Using the spin of an open shell in a 2-RDM bound: 7 electrons in 6 orbitals of the radical O[C](Cl)Cl

The radical CHCl₂O (SMILES O[C](Cl)Cl, with its heavy atoms numbered from the left). Bond lengths in Å: C–Cl3 1.74; C–Cl4 1.71. We keep 7 electrons in 6 localized ROHF/6-31G orbitals of the doublet, and freeze the other 42. Filled in the mean field: 1 = σ(C–Cl4), 2 = σ(C–Cl3), 3 = p(Cl4). Half filled: 4 = sp(C). Empty: 5 = σ*(C–Cl3), 6 = σ*(C–Cl4).

H = Σ h_pq E_pq + ½ Σ (pq|rs)(E_pq E_rs − δ_qr E_ps), where E_pq = a_p†a_q + b_p†b_q, and a and b annihilate up and down electrons. Our bounds are for this finite model, defined by these rounded integrals, with h_pq = h_qp, (pq|rs) = (qp|rs) = (rs|pq) and all others zero. Repulsion integrals under 15 were replaced by their mean field. All energies are in millihartree.
h11 = −3479, h22 = −3081, h33 = −2598, h44 = −2599, h55 = −2313, h66 = −2590, h12 = −169, h13 = −1, h14 = −1, h15 = −44, h16 = −188, h23 = 12, h24 = −51, h25 = −396, h26 = −94, h34 = −93, h35 = −17, h45 = 65, h46 = −35, h56 = −24
(11|11) = 633, (11|22) = 352, (11|33) = 434, (11|44) = 425, (11|55) = 377, (11|66) = 550, (22|22) = 622, (22|33) = 233, (22|44) = 423, (22|55) = 540, (22|66) = 367, (33|33) = 514, (33|44) = 281, (33|55) = 242, (33|66) = 402, (44|44) = 556, (44|55) = 435, (44|66) = 430, (55|55) = 527, (55|66) = 394, (66|66) = 531
(13|13) = 32, (14|14) = 30, (15|15) = 19, (16|16) = 135, (24|24) = 33, (25|25) = 132, (26|26) = 18, (34|34) = 23, (36|36) = 19, (45|45) = 33, (46|46) = 31, (56|56) = 24
(11|12) = 17, (11|16) = 35, (11|25) = 93, (11|26) = 32, (11|45) = −33, (11|46) = 27, (22|12) = 19, (22|15) = 30, (22|16) = 91, (22|25) = 30, (22|34) = 40, (22|45) = 32, (22|46) = −30, (33|14) = −23, (33|16) = −77, (33|25) = 38, (33|26) = 24, (33|34) = −44, (33|35) = 17, (33|45) = −19, (33|46) = 30, (44|12) = 17, (44|14) = 46, (44|16) = 106, (44|24) = 51, (44|25) = 104, (44|34) = 57, (44|56) = −26, (55|12) = 17, (55|15) = 18, (55|16) = 105, (55|25) = 58, (55|34) = 42, (55|35) = −15, (55|46) = −26, (66|12) = 15, (66|16) = 53, (66|24) = 16, (66|25) = 102, (66|26) = 20, (66|45) = −28
(12|16) = 18, (12|25) = 17, (13|36) = −18, (14|16) = 25, (15|56) = 18, (16|25) = 45, (16|34) = 40, (16|46) = −21, (24|25) = 29, (25|34) = 16, (25|45) = −22, (26|56) = 16

How cheaply can we narrow the window on the energy E of the lowest doublet, and how much comes from its spin alone? The variational 2-RDM (two-electron reduced density matrix) lower bound, or bootstrap, is a semidefinite program. Its unknowns are the one- and two-body moments (expectation values), and it minimizes ⟨H⟩ under conditions that the true state meets. The moments that it finds, the minimizer, need not be those of any state. They can be taken real, and averaged over spin rotations. For an open shell, averaging over rotations makes the program smaller but the bound weaker. We start with the sum rules ⟨N⟩ = 7, ⟨E_pq N⟩ = 7⟨E_pq⟩ and ⟨S²⟩ = ¾, and with ⟨O†O⟩ ≥ 0 for every O that removes two electrons (the P condition), adds two (Q) or moves one (G). Our plan from the start is to take the state with Sz = S in place of the average over rotations. In the first step we compare that with some cheap conditions, and then we set a target for the gap. At each later step we try further conditions, going on to larger ones, up to a limit, if none gains much. We shortlist them by their results, and from that list keep the cheapest that meets the target, or else the cheapest that gains at least nine tenths as much as the best.

For orbital 1, say, α1 = a1†a1, β1 = b1†b1, α1′ = 1 − α1, n1 = E11, m1 = 2 − n1, q1 = n1 − 1, S1 is its spin, and z1, s1 and d1 project on zero, single and double occupation. A configuration lists the number of electrons in each orbital. The upper bound comes from a trial state, here the lowest doublet eigenvector, at −12993.132. Its main configurations, with their weights rounded down, are 222100 97.9%, 202120 0.67%, 022102 0.63%, 121201 0.19%, 112111 0.16%, 221200 0.08%. Numbers are computed in floating point unless they are called proved. Proved bounds are rounded outwards. Unproved energies and gains can be off by 1 in their last digit, as we round them so that they add up. Working uses the printed numbers, an expectation value given without working uses the unrounded moments, and a 0 may be a small number rounded.

Step 1. P, Q and G give −12995.930, which leaves a gap of 2.798. We show a few of the moments, rounded, in units of 10⁻⁴. We mostly pick ones that differ a lot from the trial state's, or that a test below depends on.
moment | meaning | trial state | minimizer
m1n5 | holes in σ(C–Cl4) times electrons in σ*(C–Cl3) | 24 | 131
m2n5 | holes in σ(C–Cl3) times electrons in σ*(C–Cl3) | 314 | 366
n5n6 | electrons in σ*(C–Cl3) times electrons in σ*(C–Cl4) | 20 | 154
S4·S5 | spin correlation of sp(C) and σ*(C–Cl3) | 0 | 28
S4·S6 | spin correlation of sp(C) and σ*(C–Cl4) | 0 | 25
E51² | a pair from σ(C–Cl4) to σ*(C–Cl3) | −176 | −554
E61E52 | electrons from σ(C–Cl4) to σ*(C–Cl4) and from σ(C–Cl3) to σ*(C–Cl3) | −804 | −886
Against the trial state, the minimizer changes the terms of H that move no electrons by +5.28. Among the others, it saves most on moving two electrons from σ(C–Cl4) and σ(C–Cl3) to σ*(C–Cl3) and σ*(C–Cl4) (−0.74), then a pair from σ(C–Cl4) to σ*(C–Cl3) (−0.72), then a pair from σ(C–Cl3) to σ*(C–Cl3) (−0.68).

In this step we search separately for inequalities that involve the total spin, and reserve up to two numbered tests for them, even if other kinds of test promise more. To find the other numbered tests, we scan thousands of simple inequalities and equations at the minimizer, and pick a few that it breaks, favouring short ones with a large estimated gain.

(1) While sp(C) holds one electron, the other orbitals have spin 0 or 1, to make ½ in all. Then S4·S = ½(S² + S4² − (S − S4)²) is ¾ or −¼. So S4·S ≤ ¾ s4.
⟨S4·S⟩ = ⟨¾ s4 + S1·S4 + S2·S4 + S3·S4 + S4·S5 + S4·S6⟩ = ¾(9900) + (−16) + (−6) + (−11) + 28 + 25 = 7445
⟨¾ s4 − S4·S⟩ = ¾(9900) − 7445 = −20, which is impossible. The trial state gives 0.2.

(2) Let T = S3 + S4, the spin of p(Cl4) and sp(C), and R = S − T. They must couple to spin ½, so T·S = ½(S² + T² − R²) is 0 if T² = 0, and otherwise has these ranges: T² = ¾, −¼ to ¾; T² = 2, −½ to 1. So T² − T·S ≥ 0.
⟨T·R⟩ = ⟨S1·S3 + S2·S3 + S3·S5 + S3·S6 + S1·S4 + S2·S4 + S4·S5 + S4·S6⟩ = 1 + (−1) + (−1) + (−1) + (−16) + (−6) + 28 + 25 = 29
With T·S = T² + T·R, ⟨T² − T·S⟩ = ⟨−T·R⟩ = −29, which is impossible. The trial state gives 0.2.

(3) An odd number of electrons in σ(C–Cl3), sp(C) and σ*(C–Cl3) leaves a net spin. With Y = m2 − q4 − n5 and T = S2 − S4 + S5, Y + 2Tz is odd, so its square is at least 1, and averaging over rotations gives 3Y² + 4T² ≥ 3.
⟨Y²⟩ = ⟨1 + m2 + n5 + 2 z2 − s4 + 2 d5 − 2 m2q4 − 2 m2n5 + 2 q4n5⟩ = 10000 + 196 + 214 + 2(89) − 9900 + 2(93) − 2(7) − 2(366) + 2(−39) = 50
⟨T²⟩ = ⟨¾ s2 + ¾ s4 + ¾ s5 − 2 S2·S4 + 2 S2·S5 − 2 S4·S5⟩ = ¾(18) + ¾(9900) + ¾(28) − 2(−6) + 2(−14) − 2(28) = 7387.5
⟨3Y² + 4T² − 3⟩ = 3(50) + 4(7387.5) − 30000 = −300, which is impossible. The trial state gives 28.

Erdahl's T1 condition is ⟨O†O + OO†⟩ ≥ 0 for any sum O of products of three annihilators. The three-body terms cancel. Braces limit O to some orbitals. Doublet or quartet limits O to that spin. We can ask that a few orbitals have a positive reduced density matrix, with only the electron numbers and spins that the other orbitals can complete. Its higher moments are new unknowns, shared with any other condition on those orbitals.
A condition's cost is its number of Lagrange multipliers: one for an equation or inequality, and r(r + 1)/2 for each spin block with r rows, which makes 2034 for P, Q and G. Its least eigenvalue is that of its matrix at the current minimizer, in the moments' units, with a row for each distinct product of operators. Its gain is the rise in the bound when we add it and solve again. A density matrix has a row for each allowed state. Higher moments are chosen to make the least eigenvalue as large as possible, even where kept conditions share them.
Instead of averaging over rotations, we can take the member |ψ⟩ of the multiplet with Sz = S. Its up and down moments are then separate unknowns, the sum rules say that N↑ − 4, N↓ − 3 and S₊ = Σ a_p†b_p annihilate it, and each block has one change in Sz instead of one spin.
To search for good orbitals for a type of condition, we estimate the gains of many choices, solve with up to three of the most promising, and list the best. Other candidates may just take the orbitals of a numbered test. In all we solve with 13 conditions, and list 9.
condition | cost | least eigenvalue | gain
(2) alone | 1 | – | 0.183
(1) alone | 1 | – | 0.073
(1) for every choice of orbitals | 6 | – | 0.119
(2) for every choice of orbitals | 15 | – | 0.245
(3) for every choice of orbitals | 60 | – | 0.132
density matrix of {1,4,6} | 104 | −3.4 | 0.559
quartet T1 | 210 | −16 | 0.242
T1 on {1,2,4,5} | 220 | −46 | 0.758
P, Q and G for Sz = S | 5772 | – | 1.729
Taking Sz = S gains most in this table, but we put a low cap on the others' cost. Adding all of T1 instead would gain 1.918 at a cost of 2695. As planned, we take Sz = S from now on, and the gap falls to 1.069. We set a target of 0.2.

Step 2. The unit is now 10⁻⁵.
moment | meaning | trial state | minimizer
m2n5 | holes in σ(C–Cl3) times electrons in σ*(C–Cl3) | 3138 | 3345
n5n6 | electrons in σ*(C–Cl3) times electrons in σ*(C–Cl4) | 200 | 608
α3 − β3 | spin density of p(Cl4) | 303 | 363
α4 − β4 | spin density of sp(C) | 99467 | 99369
E51² | a pair from σ(C–Cl4) to σ*(C–Cl3) | −1760 | −4560

T2 is like T1, but for products of a creator followed by two annihilators. The negative eigenvalues of the whole T1 matrix, over spin orbitals, add up to −2362 in those units, with most weight on products of the orbitals 256 (10%), 125 (8%), 166 (7%) and 255 (7%). Those of T2 add up to −12100, led by 1†25 (6%), 6†25 (5%), 2†16 (5%) and 5†16 (4%).

(4) This tests the amplitude for moving a pair from σ*(C–Cl3) to σ*(C–Cl4) with the T1 operators u = b2a5b5 and v = b2a6b6, writing (u,v) for ⟨u†v + vu†⟩.
(u,u) = ⟨β2α5β5 + β2′α5′β5′⟩ = ⟨β2′ − β2′α5 − β2′β5 + α5β5⟩ = 936 − 856 − 884 + 812 = 8
(v,v) = ⟨β2α6β6 + β2′α6′β6′⟩ = ⟨β2′ − β2′α6 − β2′β6 + α6β6⟩ = 936 − 172 − 157 + 778 = 1385
(u,v) = ⟨a6†b6†b5a5⟩ = 344
For O = 5u − v, (O,O) = 25(8) + 1385 − 10(344) = −1855, which is impossible. The trial state gives 803.

(5) In a doublet, the spins of σ(C–Cl3) and σ*(C–Cl3) are correlated equally along every axis, since 3 S2z S5z − S2·S5 has spin 2, which can't couple ½ to ½.
⟨3 S2z S5z − S2·S5⟩ = ⟨−½ α2′α5 + ½ β2′α5 + ½ α2′β5 + a2†b5†b2a5 − ½ β2′β5⟩ = −½(876) + ½(856) + ½(730) + 79 − ½(884) = −8, which is impossible.

Three sets in braces give the orbitals for each of O's three factors. Spin-resolved P, Q and G count only the part of O|ψ⟩ whose spin equals its Sz = M ≥ 0. With O′ = [S₊, O] and O″ = [S₊, O′], its squared norm is ⟨O†O⟩ − ⟨O′†O′⟩/(2M + 2) + ⟨O″†O″⟩/(2(2M + 2)(2M + 3)). The quadrupole sum rules say that all two-body operators of spin 2 have zero expectation in a doublet.
We solve with 12 conditions, and list 9.
condition | cost | least eigenvalue | gain
T1 on {2,5,6} | 92 | −74 | 0.094
quadrupole sum rules | 120 | – | 0.055
density matrix of {1,2,5} | 218 | – | 0.268
T2 on {1,2,6}†{5}{1,2} | 384 | −73 | 0.080
spin-resolved P | 786 | −11 | 0.006
spin-resolved Q | 786 | −16 | 0.016
density matrices of {1,2,5}, {1,2,6}, {1,5,6} and {2,5,6} | 872 | – | 0.423
T1 on {2,5}{1,5,6}{1,2,4,6} | 1572 | −115 | 0.434
spin-resolved G | 3294 | −45 | 0.081
We keep the density matrices of {1,2,5}, {1,2,6}, {1,5,6} and {2,5,6}, and the gap falls to 0.646.

Step 3. The unit is now 10⁻⁴.
moment | meaning | trial state | minimizer
m2n5 | holes in σ(C–Cl3) times electrons in σ*(C–Cl3) | 314 | 327
n5n6 | electrons in σ*(C–Cl3) times electrons in σ*(C–Cl4) | 20 | 45
α3 − β3 | spin density of p(Cl4) | 30 | 35
α4 − β4 | spin density of sp(C) | 9947 | 9937
E51E62 | electrons from σ(C–Cl4) to σ*(C–Cl3) and from σ(C–Cl3) to σ*(C–Cl4) | 411 | 476

The negative eigenvalues of T1 add up to −136, led by 256 (10%), 245 (8%), 125 (8%) and 156 (6%). Those of T2 add up to −655, led by 1†25 (3%), 6†25 (3%), 2†25 (3%) and 5†25 (3%).

(6) This tests the amplitude for moving an electron from sp(C) to σ*(C–Cl3) with the T1 operators u = a2b2b5, v = a2b2b4 and w = a1b1b5.
(u,u) = ⟨α2β2β5 + α2′β2′β5′⟩ = ⟨β5 + α2′β2′ − α2′β5 − β2′β5⟩ = 88 + 76 − 72 − 86 = 6
(v,v) = ⟨α2β2β4 + α2′β2′β4′⟩ = ⟨β4 + α2′β2′ − α2′β4 − β2′β4⟩ = 44 + 76 − 10 − 11 = 99
(w,w) = ⟨α1β1β5 + α1′β1′β5′⟩ = ⟨β5 + α1′β1′ − α1′β5 − β1′β5⟩ = 88 + 70 − 8 − 10 = 140
(u,v) = ⟨b5†b4 − b5†b4α2′ − b5†b4β2′⟩ = 15 − 22 − 19 = −26
(u,w) = ⟨a2†b2†b1a1⟩ = 19
(v,w) = 0
For O = 9u + 2v − w, (O,O) = 81(6) + 4(99) + 140 + 36(−26) − 18(19) − 4(0) = −256, which is impossible. The trial state gives 143. Mixing in 256/399 ≈ 64% of the trial state would repair it, so alone it can close at most that much of the gap.

We solve with 14 conditions, and list 11.
condition | cost | least eigenvalue | gain
(6) alone | 1 | – | 0.024
quadrupole sum rules | 120 | – | 0.049
density matrix of {2,4,5} | 218 | – | 0.085
T1 on {2,5}{1,2,4}{1,2,5} | 440 | −3.6 | 0.064
T1 on {1,2,4,5} | 620 | −3.7 | 0.073
spin-resolved Q | 786 | −1.7 | 0.025
spin-resolved P | 786 | −0.91 | 0.004
density matrices of {1,3,4}, {1,4,6}, {2,4,5} and {3,4,5} | 872 | – | 0.163
T2 on {1,2}†{4,5}{1,2,3} | 1488 | −3.3 | 0.037
T1 on {2,5}{1,5,6}{1,2,4,6} | 1572 | −5.8 | 0.129
spin-resolved G | 3294 | −2.9 | 0.091
The last addition has raised the gain of spin-resolved Q from 0.016 to 0.025. We keep the density matrices of {1,3,4}, {1,4,6}, {2,4,5} and {3,4,5}, and the gap falls to 0.483.

Step 4.
moment | meaning | trial state | minimizer
m1n6 | holes in σ(C–Cl4) times electrons in σ*(C–Cl4) | 311 | 321
n5n6 | electrons in σ*(C–Cl3) times electrons in σ*(C–Cl4) | 20 | 40
α3 − β3 | spin density of p(Cl4) | 30 | 35
α4 − β4 | spin density of sp(C) | 9947 | 9938
E51E62 | electrons from σ(C–Cl4) to σ*(C–Cl3) and from σ(C–Cl3) to σ*(C–Cl4) | 411 | 465
Against the trial state, the minimizer changes the terms of H that move no electrons by +1.38. Among the others, it saves most on moving two electrons from σ(C–Cl4) and σ(C–Cl3) to σ*(C–Cl3) and σ*(C–Cl4) (−0.30), then two electrons from σ(C–Cl4) and p(Cl4) to sp(C) and σ*(C–Cl4) (−0.24), then a pair from σ(C–Cl4) to σ*(C–Cl4) (−0.16).

The negative eigenvalues of T1 add up to −97, led by 256 (10%), 245 (9%), 125 (9%) and 156 (6%). Those of T2 add up to −475, led by 1†25 (3%), 6†25 (3%), 2†25 (3%) and 2†26 (3%).

(7) This tests the amplitude for moving an electron from σ(C–Cl4) to σ(C–Cl3) with the T1 operators u = b1b3b6 and v = b2b3b6.
(u,u) = ⟨β1β3β6 + β1′β3′β6′⟩ = ⟨β6 + β1′β3′ − β1′β6 − β3′β6⟩ = 94 + 12 − 90 − 16 = 0
(v,v) = ⟨β2β3β6 + β2′β3′β6′⟩ = ⟨β6 + β2′β3′ − β2′β6 − β3′β6⟩ = 94 + 6 − 11 − 16 = 73
(u,v) = ⟨−b2†b1β3′ + b2†b1β6⟩ = −0 + 7 = 7
For O = 13u − v, (O,O) = 169(0) + 73 − 26(7) = −109, which is impossible. The trial state gives 126.

We solve with 22 conditions, and list 12. From a long list like this one we also drop some at random, but never the best of all.
condition | cost | least eigenvalue | gain
T1 on {3}{6}{1,2} | 48 | −0.65 | 0.004
quadrupole sum rules | 120 | – | 0.027
spin-resolved P | 786 | −0.45 | 0.004
spin-resolved Q | 786 | −1.3 | 0.011
T1 on {2,5}{1,5,6}{1,2,4,6} | 1572 | −4.4 | 0.072
T1 on {1,2}{2,5,6}{1,4,5,6} | 1572 | −4.5 | 0.076
T1 on {1,2,6}{2,5,6}{1,4,5,6} | 2090 | −4.6 | 0.087
T1 on {1,2,4,5,6} | 2660 | −4.7 | 0.109
spin-resolved G | 3294 | −2.0 | 0.028
T2 on {1,2,4}†{1,2}{4,5,6} | 3312 | −4.1 | 0.022
T2 on {2,4,5}†{1,2,5}{2,5,6} | 4002 | −3.7 | 0.017
all of T1 | 8610 | −6.7 | 0.246
We keep all of T1, and the gap falls to 0.237.

Step 5. The unit is now 10⁻⁵.
moment | meaning | trial state | minimizer
m3 | holes in p(Cl4) | 350 | 385
s4 | sp(C) singly occupied | 99470 | 99438
α3 − β3 | spin density of p(Cl4) | 303 | 328
α4 − β4 | spin density of sp(C) | 99467 | 99426
E61E52 | electrons from σ(C–Cl4) to σ*(C–Cl4) and from σ(C–Cl3) to σ*(C–Cl3) | −8041 | −8304

The whole T1 matrix has hardly any negative part. The negative eigenvalues of T2 add up to −489, led by 2†25 (5%), 6†16 (5%), 1†16 (4%) and 5†25 (4%).

condition | cost | least eigenvalue | gain
quadrupole sum rules | 120 | – | 0.007
spin-resolved P | 786 | −0.44 | 0.001
spin-resolved Q | 786 | −2.0 | 0.002
density matrices of {1,2,3}, {1,2,4}, {1,3,5} and {1,3,6} | 872 | – | 0.000
T2 on {1,2,6}†{1,2}{2,5,6} | 2592 | −0.39 | 0.000
T1 on {1,2,4,5,6} | 2660 | 0.24 | 0.000
spin-resolved G | 3294 | −3.9 | 0.008
T2 on {1,2,4,5,6}†{1,2,6}{1,2,4,5,6} | 24720 | −4.1 | 0.013
T2 on {1,2,4,5,6}†{1,2,4,6}{1,2,3,4,5,6} | 58100 | −12 | 0.097
T2 on {1,2,3,4,5,6}†{1,2,6}{1,2,3,4,5,6} | 60246 | −13 | 0.124
The last addition has cut the gain of T1 on {1,2,4,5,6} from 0.109 to 0.000. We keep T2 on {1,2,4,5,6}†{1,2,4,6}{1,2,3,4,5,6}, and the gap falls to 0.140.

T2′ extends T2 by letting each of its two squares add its own single annihilators, on any of the same orbitals, to O.
That meets the target. All three spin-resolved conditions and the quadrupole sum rules, in place of our additions, would leave 0.933. Leaving out each addition in turn would lose 0.000, 0.000, 0.021 and 0.097. So all of T1, the costliest that the target can spare, could now be dropped, which would save 8610 and leave a gap of 0.161. For comparison, P, Q and G for Sz = S would leave 0.259 with all of T1 at a cost of 8610, or 0.018 with all of T2′ at a cost of 109632.

For the conditions that we kept, the Lagrange multipliers write H as a constant plus terms with nonnegative expectation values (a sum-of-squares certificate, too long to print). Rounding them and the trial state, checking in exact arithmetic and rounding the result outwards proves −12993.273 ≤ E ≤ −12993.132.
Evaluating the certificate in the trial state shows where the remaining gap is, rounded so as to add up: 0.002 in P, 0.013 in Q, 0.058 in G, 0.001 in the density matrices of {1,2,5}, {1,2,6}, {1,5,6} and {2,5,6}, 0.015 in all of T1 and 0.051 in T2 on {1,2,4,5,6}†{1,2,4,6}{1,2,3,4,5,6}. The other condition has under 0.001.